Raising a lower bound with cutting planes, one fixed square at a time: one N–O π bond and one lone pair of methyl nitrite with its C–O2–N–O4 dihedral at 150°

Methyl nitrite (CH₃NO₂, SMILES CON=O, with its heavy atoms numbered from the left), turned about its O2–N bond so that the dihedral C–O2–N–O4 is 150° (from 0°). Bond lengths in Å: N–O4 1.20. We keep 4 electrons in 3 localized RHF/6-31G orbitals, and freeze the other 28. Filled in the mean field: 1 = sp(N), 2 = π(N–O4). Empty: 3 = π*(N–O4).

Let a_p and b_p remove an up and a down electron from orbital p, and E_pq = a_p†a_q + b_p†b_q. Then H = Σ h_pq E_pq + ½ Σ (pq|rs) (E_pq E_rs − δ_qr E_ps) is defined by these rounded integrals, with h_pq = h_qp and (pq|rs) = (qp|rs) = (rs|pq). Any others are set to zero. That can drop small repulsion integrals, apart from their mean field, which we add to h. With that and the rounding, this H is only a model of the active space. Energies are in millihartree.
h11 = −2399, h22 = −2051, h33 = −1838, h12 = −1, h23 = −211
(11|11) = 823, (11|22) = 448, (11|33) = 553, (22|22) = 581, (22|33) = 551, (33|33) = 591
(12|12) = 32, (13|13) = 63, (23|23) = 181
(11|23) = 159, (22|23) = −63, (33|12) = −2, (33|13) = −2, (33|23) = 31
(12|13) = 44, (13|23) = −2

E₀ is the lowest energy of this finite-basis H for 4 electrons with total spin 0. ⟨H⟩ is linear in the moments γ_pq = ⟨E_pq⟩ and Γ(pq|rs) = ⟨E_pq E_rs⟩ − δ_qr γ_ps, the spin-free one- and two-electron reduced density matrices (RDMs). As H is real, we can take the state to be real, with γ_pq = γ_qp and Γ(pq|rs) = Γ(rs|pq) = Γ(qp|sr). Minimizing ⟨H⟩ over all values of the moments that meet a chosen set of necessary conditions is a semidefinite program, and gives a lower bound (the variational 2-RDM method, or bootstrap).

Our operators are the excitations E_pq, the triplet excitations M_pq = √6 b_p†a_q, the singlet pairs S_pq = b_q a_p + b_p a_q, the triplet pairs T_pq = √6 a_q a_p, the hole pairs S† and T†, and c_p = √2 a_p and c†. The square roots only clear fractions. Averaging a state over all directions of its spin leaves γ and Γ unchanged, so we always do so, for trial states too. Then γ and Γ determine the averages of our operators' products. Normal ordering gives
⟨M_pq†M_rs⟩ = 3δ_pr γ_qs − Γ(qp|rs) − 2Γ(qs|rp)
⟨S_pq†S_rs⟩ = Γ(pr|qs) + Γ(ps|qr)
⟨T_pq†T_rs⟩ = Γ(pr|qs) − Γ(ps|qr)
For holes, add 2δ_pq w_rs + 2δ_rs w_pq − δ_ps w_rq − δ_rq w_ps to each Γ(pq|rs), where w = δ − γ.

The N-representability conditions that we impose are:
- Sum rules, two for the number of electrons and one for the total spin: R = Σ γ_pp − 4, R_pq = Σ_r Γ(pq|rr) − 3γ_pq and V_pq = Σ_r Γ(pr|rq) are zero.
- Box bounds: 0 ≤ γ_pp ≤ 2, 0 ≤ Γ(pp|qq) ≤ 4, and any other γ is within ±1 and Γ within ±2.
- ⟨A†A⟩ ≥ 0 for each single operator A above.
- The square O†O has ⟨O†O⟩ ≥ 0 for every real combination O of the operators in a chosen basis, so that their moment matrix ⟨A†B⟩ is positive semidefinite. It has a block for each type of operator, and the constant 1 counts as type E. Complete blocks give the P (S, T), Q (S†, T†) and G (E, M) conditions. With only two holes, Q alone would already be exact.

This H is small enough to diagonalize, so we do that first. To make a trial state, we take the main kets of the exact lowest state, and optimize and round their amplitudes. This trial state, which we don't normalize, gives an upper bound. In its kets, pq creates the singlet pair a_p†b_q† + a_q†b_p†, and pp creates a_p†b_p†.
ψ = 50|11 22⟩ − 11|11 33⟩ − 3|22 33⟩ + 2|11 23⟩
Its energy is U ≈ −5811.082, and its correlation energy, counted from its first ket, is 43. The orbitals hold 1.99, 1.91 and 0.10 electrons. By the gap we mean U minus the lower bound, and by a gain or loss a rise or fall of the lower bound. We also solve with complete blocks beforehand, and use that bound and E₀ to judge our progress and decide when to stop.

We start with these operators in the basis:
Complete blocks: S, T
The bound is then −6052.4.

Instead of enlarging the basis, we now add cutting planes: single conditions ⟨O†O⟩ ≥ 0, in which O has up to 4 terms with fixed coefficients. The most violated cut on a few operators is the lowest eigenvector of their moment matrix at the minimizer. We also try 1 − θ times that matrix plus θ times the trial state's, which favours an O that nearly annihilates ψ. The eigenvectors are scaled and rounded to integers.

If the square averages to −v at the minimizer and to s in ψ, then moving the minimizer a fraction v/(v + s) of the way to ψ satisfies the cut. So its gain has the ceiling gap × v/(v + s). At each step we search all the operators, in the basis or not, for small sets that give a violated cut, and shortlist up to ten by cheap estimates that use ψ. We make their cuts for θ = 0, 0.5, 0.8 and 0.95, and discard any that the minimizer satisfies. We try the rest by solving again, and keep the best. Those that we show or work through are picked afterwards: the winner, and a random sample that favours cuts from the same set. Choices are made before rounding, and ties or very near ties are broken arbitrarily. Gains, losses and computed bounds follow from the rounded gaps, so a very small gain or loss shows as zero. Moments, matrix entries, weights and other diagnostics are each rounded from unrounded values, so they can disagree in the last digits, or show as zero when small. Numbers are computed in floating point unless they are called proved. Proved bounds are rounded outwards, and the windows between them come from the printed numbers, as do percentages. By the minimizer we mean the optimal moments, taken near their analytic centre if they aren't unique.

The dual solution is a certificate: it writes ⟨H⟩ as the bound plus nonnegative terms, such as weighted squares. A term's slack is its value in ψ, so the slacks add up to the gap and show where the bound, or ψ, falls short. In a tight certificate, an operator's square can therefore have a large weight only if the operator nearly annihilates ψ. A certificate's split into squares isn't unique, so squares that we quote in different places can come from different splits.

Step 1. The gap is 241.3. We try 10 cuts, and show 5.
Terms with most slack, taking at most one from each block: the square of S13 + 0.6 S12 + … with weight 148 has 125.
The minimizer has Γ(22|23) = 0.56 (0.08 in ψ; coefficient −126 in ⟨H⟩, counting every term with this moment). For A = S22† and B = S23†,
⟨A†A⟩ = 4 − 4γ22 + 2Γ(22|22) = 0
⟨A†B⟩ = −2γ23 + 2Γ(22|23) = 1.26, ⟨B†B⟩ = 2 − γ22 − γ33 + Γ(22|33) + Γ(23|32) = 0
In ψ, these entries are 0.18; 0.033, 0.006.
θ | O | ⟨O†O⟩ | in ψ | ceiling | gain
0 | A − B | −2.5 | 0.12 | 230 | 146.0
0.95 | 2B − A | −5.0 | 0.07 | 238 | 142.7
0.5 | M12 − M21 | −8.6 | 0.45 | 229 | 42.7
0.5 | S11† + S23† | −1.9 | 0.04 | 236 | 54.3
0 | S12† + S13† | −1.2 | 0 | 241 | 144.7
We keep the square of S22† − S23†. Since S23† puts an electron into the nearly full π(N–O4), it nearly annihilates ψ, and its square averages to only 0.0061 there.

Step 2. The gap is 95.3. We try 11 cuts, and show 5.
Terms with most slack: the square of S23 + 0.83 S33 + 0.42 S22 + 0.37 S11 + … with weight 55 has 40; the square of S22† − S23† with weight 87 has 11.
The minimizer has Γ(11|23) = −0.74 (0.12 in ψ; coefficient 318 in ⟨H⟩) and Γ(11|22) = 3.18 (3.80 in ψ). For A = S12† and B = S13†,
⟨A†A⟩ = 2 − γ11 − γ22 + Γ(11|22) + Γ(12|21) = 0.00
⟨A†B⟩ = −γ23 + Γ(11|23) + Γ(12|31) = −0.58, ⟨B†B⟩ = 2 − γ11 − γ33 + Γ(11|33) + Γ(13|31) = 0
In ψ, these entries are 0; 0, 0.
θ | O | ⟨O†O⟩ | in ψ | ceiling | gain
0 | A + B | −1.2 | 0 | 95 | 41.4
0.8 | E12 + E13 | −0.58 | 0.014 | 93 | 15.7
0.8 | 3 M11 − M23 | −4.2 | 0.28 | 89 | 11.8
0.8 | M12 − M13 | −1.7 | 0.04 | 93 | 27.5
0.5 | S11† + S23† | −1.2 | 0.04 | 92 | 17.4
We keep the square of S12† + S13†. Since S13† puts an electron into the nearly full sp(N), it nearly annihilates ψ, and its square averages to about 0 there.

Step 3. The gap is 53.9. We try 12 cuts, and show 5.
Slack in each block or other part of the certificate, leaving out any that rounds to zero: single operators 1, S 42, cuts 11.
Terms with most slack: the square of S23 + 0.58 S33 + 0.31 S22 + 0.29 S11 + … with weight 82 has 39; the square of S22† − S23† with weight 85 has 10.
The minimizer has Γ(12|13) = −0.24 (0.00 in ψ; coefficient 88 in ⟨H⟩) and Γ(11|11) = 1.83 (1.99 in ψ). For A = S11† and B = S23†,
⟨A†A⟩ = 4 − 4γ11 + 2Γ(11|11) = 0
⟨A†B⟩ = 2Γ(12|13) = −0.48, ⟨B†B⟩ = 2 − γ22 − γ33 + Γ(22|33) + Γ(23|32) = 0
In ψ, these entries are 0.01; 0.01, 0.01.
θ | O | ⟨O†O⟩ | in ψ | ceiling | gain
0 | A + B | −1.0 | 0.04 | 52 | 9.0
0.8 | 2 E13 + E21 | −0.44 | 0.14 | 41 | 4.2
0.95 | 2 M12 − M21 | −12 | 0.7 | 51 | 2.7
0.5 | M13 − M21 | −1.1 | 0.33 | 41 | 7.0
0 | 4 S22† + S33† | −4.2 | 0.05 | 53 | 2.0
We keep the square of S11† + S23†.

Step 4. The gap is 44.9. We try 13 cuts, and show 6.
The minimizer has Γ(12|12) = −1.92 (0.03 in ψ; coefficient 32 in ⟨H⟩). For A = M12 and B = M21,
⟨A†A⟩ = 3γ22 − 2Γ(11|22) − Γ(12|21) = 0
⟨A†B⟩ = −3Γ(12|12) = 5.75, ⟨B†B⟩ = 3γ11 − 2Γ(11|22) − Γ(12|21) = 0.05
In ψ, these entries are 0.02; −0.08, 0.28.
θ | O | ⟨O†O⟩ | in ψ | ceiling | gain
0 | A − B | −11 | 0.5 | 43 | 22.2
0.95 | 2A − B | −23 | 0.7 | 44 | 22.2
0.5 | 3 E12 + 3 E21 − E11 | −46 | 5.4 | 40 | 9.4
0 | E12 + E21 | −3.7 | 0.15 | 43 | 19.7
0.8 | 5 E12 + 5 E21 + E22 | −115 | 7.6 | 42 | 15.1
0.5 | M11 + M12 | −7.9 | 0.02 | 45 | 1.0
We keep the square of M12 − M21.

Step 5. The gap is 22.72. We try 13 cuts, and show 6.
The minimizer has Γ(11|12) = 0.89 (0.00 in ψ; coefficient 0 in ⟨H⟩). For A = M11 and B = M21,
⟨A†A⟩ = 3γ11 − 3Γ(11|11) = 0.31
⟨A†B⟩ = −3Γ(11|12) = −2.676, ⟨B†B⟩ = 3γ11 − 2Γ(11|22) − Γ(12|21) = 0
In ψ, these entries are 0; 0, 0.28.
θ | O | ⟨O†O⟩ | in ψ | ceiling | gain
0 | A + B | −5.0 | 0.28 | 21.5 | 0.47
0.95 | 2A + B | −9.5 | 0.28 | 22.1 | 0.43
0.95 | 9 E23 + 2 E32 | −5.3 | 0.52 | 20.7 | 4.90
0 | 3 M23 − M32 | −2.2 | 0.66 | 17.5 | 5.11
0.5 | 2 S13† + S12† | −0.21 | 0 | 22.7 | 7.72
0.5 | 4 S22† + S33† | −5.7 | 0.05 | 22.5 | 9.88
We keep the square of 4 S22† + S33†. To see why S22† and S33† go together, note that S22†|11 33⟩ = S33†|11 22⟩. These kets have amplitudes −11 and 50 in ψ, so they cancel in S22† + 0.22 S33†. Its square averages to 0 in ψ, against 0.18 for S22† alone.

Step 6. The gap is 12.84. We try 21 cuts, and show 8.
The minimizer has Γ(22|23) = 0.16 (0.08 in ψ; coefficient −126 in ⟨H⟩) and γ33 = 0.16 (0.10 in ψ). For A = S23† and B = S22†,
⟨A†A⟩ = 2 − γ22 − γ33 + Γ(22|33) + Γ(23|32) = 0
⟨A†B⟩ = −2γ23 + 2Γ(22|23) = 0.108, ⟨B†B⟩ = 4 − 4γ22 + 2Γ(22|22) = 0.216
In ψ, these entries are 0.0061; 0.0334, 0.1835.
θ | O | ⟨O†O⟩ | in ψ | ceiling | gain
0 | 2A − B | −0.22 | 0.074 | 9.6 | 3.00
0.5 | 3A − B | −0.43 | 0.038 | 11.8 | 4.66
0.8 | 4A − B | −0.65 | 0.014 | 12.6 | 5.44
0.95 | 5A − B | −0.86 | 0.002 | 12.8 | 5.88
0.5 | M11 + M12 | −5.7 | 0.02 | 12.8 | 0.22
0.8 | 11 M13 − M31 | −5.2 | 0.67 | 11.4 | 3.90
0 | 11 M33 − M32 | −4.2 | 1.8 | 9.0 | 1.24
0.95 | 14 S11† + S33† | −14 | 0.1 | 12.7 | 5.28
We keep the square of 5 S23† − S22†.

Step 7. The gap is 6.96. We try 9 cuts, and show 5.
Slack by part: single operators 1.4, cuts 2.4, S 3.1, T 0.1.
Terms with most slack: the square of S33 + 0.22 S22 + 0.12 S11 + … with weight 130 has 2.5; the square of M12 − M21 with weight 3.0 has 1.4; the square of S11† + S23† with weight 22 has 0.8.
The minimizer has Γ(12|12) = −0.05 (0.03 in ψ; coefficient 32 in ⟨H⟩). For A = M12 and B = M21,
⟨A†A⟩ = 3γ22 − 2Γ(11|22) − Γ(12|21) = 0
⟨A†B⟩ = −3Γ(12|12) = 0.143, ⟨B†B⟩ = 3γ11 − 2Γ(11|22) − Γ(12|21) = 0.286
In ψ, these entries are 0.0205; −0.075, 0.284.
θ | O | ⟨O†O⟩ | in ψ | ceiling | gain
0 | 2A − B | −0.29 | 0.67 | 2.10 | 0.43
0.5 | 5A − B | −1.1 | 1.5 | 2.94 | 0.68
0.95 | 2 E12 − E11 + E22 | −7.5 | 0.23 | 6.8 | 0.40
0.5 | M12 − M22 | −5.6 | 0.03 | 6.9 | 0.40
0.5 | S11† − S12† | −3.8 | 0.01 | 6.9 | 0.40
We keep the square of 5 M12 − M21.

Step 8. The gap is 6.28. We try 12 cuts, and show 5.
The minimizer has Γ(11|12) = 0.97 (0.00 in ψ; coefficient 0 in ⟨H⟩). For A = M11, B = M12 and C = M21,
⟨A†A⟩ = 3γ11 − 3Γ(11|11) = 0.04
⟨A†B⟩ = 3γ12 − 3Γ(11|12) = −2.83, ⟨B†B⟩ = 3γ22 − 2Γ(11|22) − Γ(12|21) = 0
⟨A†C⟩ = −3Γ(11|12) = −2.92, ⟨B†C⟩ = −3Γ(12|12) = 0.03, ⟨C†C⟩ = 3γ11 − 2Γ(11|22) − Γ(12|21) = 0.28
In ψ, these entries are 0; 0, 0.02; 0, −0.075, 0.28.
θ | O | ⟨O†O⟩ | in ψ | ceiling | gain
0 | 2A + B + C | −23 | 0.2 | 6.2 | 0.38
0.8 | 2A + 2B + C | −34 | 0.1 | 6.3 | 0.38
0.5 | M11 + M12 | −5.6 | 0.02 | 6.3 | 0.37
0.95 | 2 M11 + 2 M12 − 2 M22 + M21 | −67 | 0.1 | 6.3 | 0.37
0.8 | 13 S11† + S33† | −7.7 | 0.18 | 6.1 | 2.29
We keep the square of 13 S11† + S33†. Note that S11†|22 33⟩ = S33†|11 22⟩. These kets have amplitudes −3 and 50 in ψ, so they cancel in S11† + 0.06 S33†. Its square averages to 0 in ψ, against 0.014 for S11† alone.

Step 9. The gap is 3.99. We try 8 cuts, and show 7.
Slack by part: single operators 0.22, cuts 2.32, S 1.41, T 0.04.
Terms with most slack: the square of M12 − 0.2 M21 with weight 19 has 1.2; the square of S33 + 0.2 S22 + 0.09 S11 − 0.03 S12 + … with weight 84 has 0.9.
The minimizer has Γ(12|22) = −0.95 (0.00 in ψ; coefficient 0 in ⟨H⟩). For A = S12† and B = S22†,
⟨A†A⟩ = 2 − γ11 − γ22 + Γ(11|22) + Γ(12|21) = 0.00
⟨A†B⟩ = −2γ12 + 2Γ(12|22) = −1.95, ⟨B†B⟩ = 4 − 4γ22 + 2Γ(22|22) = 0.18
In ψ, these entries are 0; 0, 0.18.
θ | O | ⟨O†O⟩ | in ψ | ceiling | gain
0 | A + B | −3.7 | 0.18 | 3.8 | 0.52
0.95 | 2A + B | −7.6 | 0.18 | 3.9 | 0.53
0.5 | M11 + M12 | −5.7 | 0.02 | 4.0 | 0.53
0 | M11 + M12 + M21 − M22 | −23 | 0.2 | 4.0 | 0.53
0.5 | M11 + M12 − M22 | −11 | <0.1 | 4.0 | 0.53
0.8 | M12 − M22 | −5.7 | 0.03 | 4.0 | 0.52
0 | S11† − S12† | −3.8 | 0.01 | 4.0 | 0.53
We keep the square of 2 S12† + S22†.

Step 10. The gap is 3.46. We try 15 cuts, and show 7.
The minimizer has Γ(12|32) = −0.23 (0.00 in ψ; coefficient 0 in ⟨H⟩). For A = S13† and B = S22†,
⟨A†A⟩ = 2 − γ11 − γ33 + Γ(11|33) + Γ(13|31) = 0
⟨A†B⟩ = 2Γ(12|32) = −0.462, ⟨B†B⟩ = 4 − 4γ22 + 2Γ(22|22) = 0.18
In ψ, these entries are 0; 0, 0.18.
θ | O | ⟨O†O⟩ | in ψ | ceiling | gain
0 | A + B | −0.74 | 0.18 | 2.78 | 0.08
0.5 | 2A + B | −1.7 | 0.18 | 3.1 | 0.09
0.95 | 6A + B | −5.4 | 0.18 | 3.3 | 0.10
0.95 | 5 M23 − 4 M12 − M32 | −27 | 0.4 | 3.4 | 0.10
0.5 | M13 + M33 | −0.32 | 0.030 | 3.2 | 0.11
0 | 2 S23† + S11† | −0.023 | 0.074 | 0.82 | 0.23
0.8 | 6 S23† − S22† | −0.036 | 0.0015 | 3.3 | 0.23
We keep the square of 2 S23† + S11†.

Step 11. The gap is 3.23. We try 13 cuts, and show 5.
The minimizer has Γ(13|33) = 0.06 (0.00 in ψ; coefficient −4 in ⟨H⟩). For A = M13 and B = M33,
⟨A†A⟩ = 3γ33 − 2Γ(11|33) − Γ(13|31) = 0.032
⟨A†B⟩ = −3Γ(13|33) = −0.179, ⟨B†B⟩ = 3γ33 − 3Γ(33|33) = 0
In ψ, these entries are 0.0205; 0, 0.009.
θ | O | ⟨O†O⟩ | in ψ | ceiling | gain
0 | A + B | −0.33 | 0.030 | 3.0 | 0.12
0.95 | 2B + A | −0.68 | 0.057 | 3.0 | 0.13
0.95 | 5 E12 + E23 | −2.0 | 0.27 | 2.85 | 0.09
0.95 | 5 M23 − 4 M12 − M32 | −28 | 0.4 | 3.2 | 0.11
0.5 | 2 S13† + S22† | −1.7 | 0.18 | 2.92 | 0.10
We keep the square of 2 M33 + M13.

Steps 12 to 19, showing only what we keep:
step | gap | θ | O | ⟨O†O⟩ | in ψ | ceiling | gain
12 | 3.10 | 0.5 | 4 S11† + 4 S22† + S33† | −4.0 | 0.05 | 3.1 | 1.34
13 | 1.764 | 0 | 9 S22† + 2 S33† | −0.34 | 0.002 | 1.75 | 0.176
14 | 1.588 | 0 | 17 M13 − M31 | −0.78 | 0.011 | 1.57 | 0.301
15 | 1.287 | 0.95 | 17 S23† − 3 S22† | −0.25 | 0.002 | 1.28 | 0.072
16 | 1.215 | 0.8 | 40 S22† + 9 S33† | −0.42 | 0.15 | 0.90 | 0.036
17 | 1.179 | 0 | 40 S12† − S33† | −1.6 | 3.8 | 0.35 | 0.032
18 | 1.147 | 0 | 3 S23† + 2 S11† | −0.0067 | 0.22 | 0.034 | 0.021
19 | 1.126 | 0 | 17 S11† + S33† | −0.48 | 0.002 | 1.12 | 0.014

With 19 cuts, the bound is −5812.194 and the gap is 1.112. We stop here to keep the program small. These are the cuts' weights in the final certificate, and what each is now worth:
step | gain when added | weight now | loss if removed now
1 | 146.0 | 0 | 0.000
2 | 41.4 | 87 | 53.7
3 | 9.0 | 0 | 0.000
4 | 22.2 | 0 | 0.000
5 | 9.88 | 0 | 0.000
6 | 5.88 | 2.0 | 0.024
7 | 0.68 | 0 | 0.000
8 | 2.29 | 0 | 0.000
9 | 0.53 | 0 | 0.000
10 | 0.23 | 0 | 0.000
11 | 0.13 | 0.21 | 0.101
12 | 1.34 | 0.50 | 1.756
13 | 0.176 | 0.34 | 0.008
14 | 0.301 | 0 | 0.000
15 | 0.072 | 0.70 | 0.106
16 | 0.036 | 0.10 | 0.043
17 | 0.032 | 0.025 | 0.044
18 | 0.021 | 3.7 | 0.023
19 | 0.014 | 0.81 | 0.014
Putting the cuts' terms into the basis instead (11 more operators), so that the solver can choose the coefficients, leaves a gap of 0.203.

For comparison, we can always take the most violated cut that we find, with θ = 0. To offset the factors √6, we divide the violations in blocks M, T and T† by 3 before comparing them. That gives these cuts and gaps: S11† + S22† → 194.7; S11† − S12† − S22† → 192.8; S22† − S23† → 95.2; S11† + S23† → 75.3; 2 S11† + 2 S22† − 2 S23† + S33† → 70.3; 3 S11† + 2 S12† − 2 S22† → 30.9; 3 S13† + 3 S22† + S33† → 30.5; 3 S22† − 3 S23† − 2 S11† + S33† → 21.00; 2 S12† + 2 S13† − 2 S23† + S22† → 20.89; 4 S13† − 4 S22† − S33† → 20.82. After as many cuts, the search above had 3.23.

Completing every block, which gives all of P, Q and G, would leave a gap of 0.203. Adding the T1 and T2 conditions as well, ⟨O†O + OO†⟩ ≥ 0 for every cubic O, would leave 0.203.

For a proof in whole numbers, we take the conditions that we chose, and leave out operators or split blocks wherever that loses little. We then search for whole numbers near their sum-of-squares certificate for 1000⟨H⟩, by lattice reduction and simulated annealing, having found nothing good enough for 10⟨H⟩, 20⟨H⟩, 40⟨H⟩, 100⟨H⟩ or 400⟨H⟩. Each Gram matrix Z below is given by its lower triangle. It is positive semidefinite, since in Gaussian elimination every pivot is positive, and so Σ Z_AB ⟨A†B⟩ ≥ 0.

S23: 6931
S33: 2426 857
S13: −2000 −706 582
Pivots: 6931, 7.8, 0.36

T23: 749
T13: −333 150
Pivots: 749, 2.0

Single squares, with |O|² = O†O: 98|2 M33 + M13|² + 133439|S13†|² + 225232|S12†|² + 88426|S12† + S13†|² + 83|9 S22† + 2 S33†|² + 874|17 S23† − 3 S22†|² + 500|4 S11† + 4 S22† + S33†|² + 809|17 S11† + S33†|² + 116|40 S22† + 9 S33†|² + 3667|3 S23† + 2 S11†|² + 25|40 S12† − S33†|²
Sum rules: −546786 R + 83605 R11 + 666 R12 + 10737 R22 + 141148 R23 + 246994 R33 − 185043 V11 − 666 V12 − 136615 V22 − 88852 V23 + 25844 V33
Subtract the averages of all these from 1000⟨H⟩. For example, these coefficients of 1000⟨H⟩ split as follows:
γ23: −422000 = 1444 (single squares) − 423444 (sum rules)
Γ(11|23): 318000 = 176852 (single squares) + 141148 (sum rules)
Γ(12|21): 32000 = 353658 (single squares) − 321658 (sum rules)
Γ(22|23): −126000 = −178296 (single squares) + 52296 (sum rules)
Γ(23|23): 181000 = 181016 (single squares) − 16 (remainder)
The remainder is −5812248 − 2γ12 − 8Γ(12|13) − 12Γ(13|13) − 16Γ(23|23), which by the box bounds is at least −5812322.
So E₀ ≥ −5812322/1000. The computed bound was −5812.194, so this shorter proof gives up 0.128.

With the trial state, we have proved −5812.322 ≤ E₀ ≤ −5811.081, a window of 1.241, or 2.9% of ψ's correlation energy. Our earlier diagonalization gave E₀ ≈ −5811.285, so the lower bound is off by 1.037 and the upper by 0.204.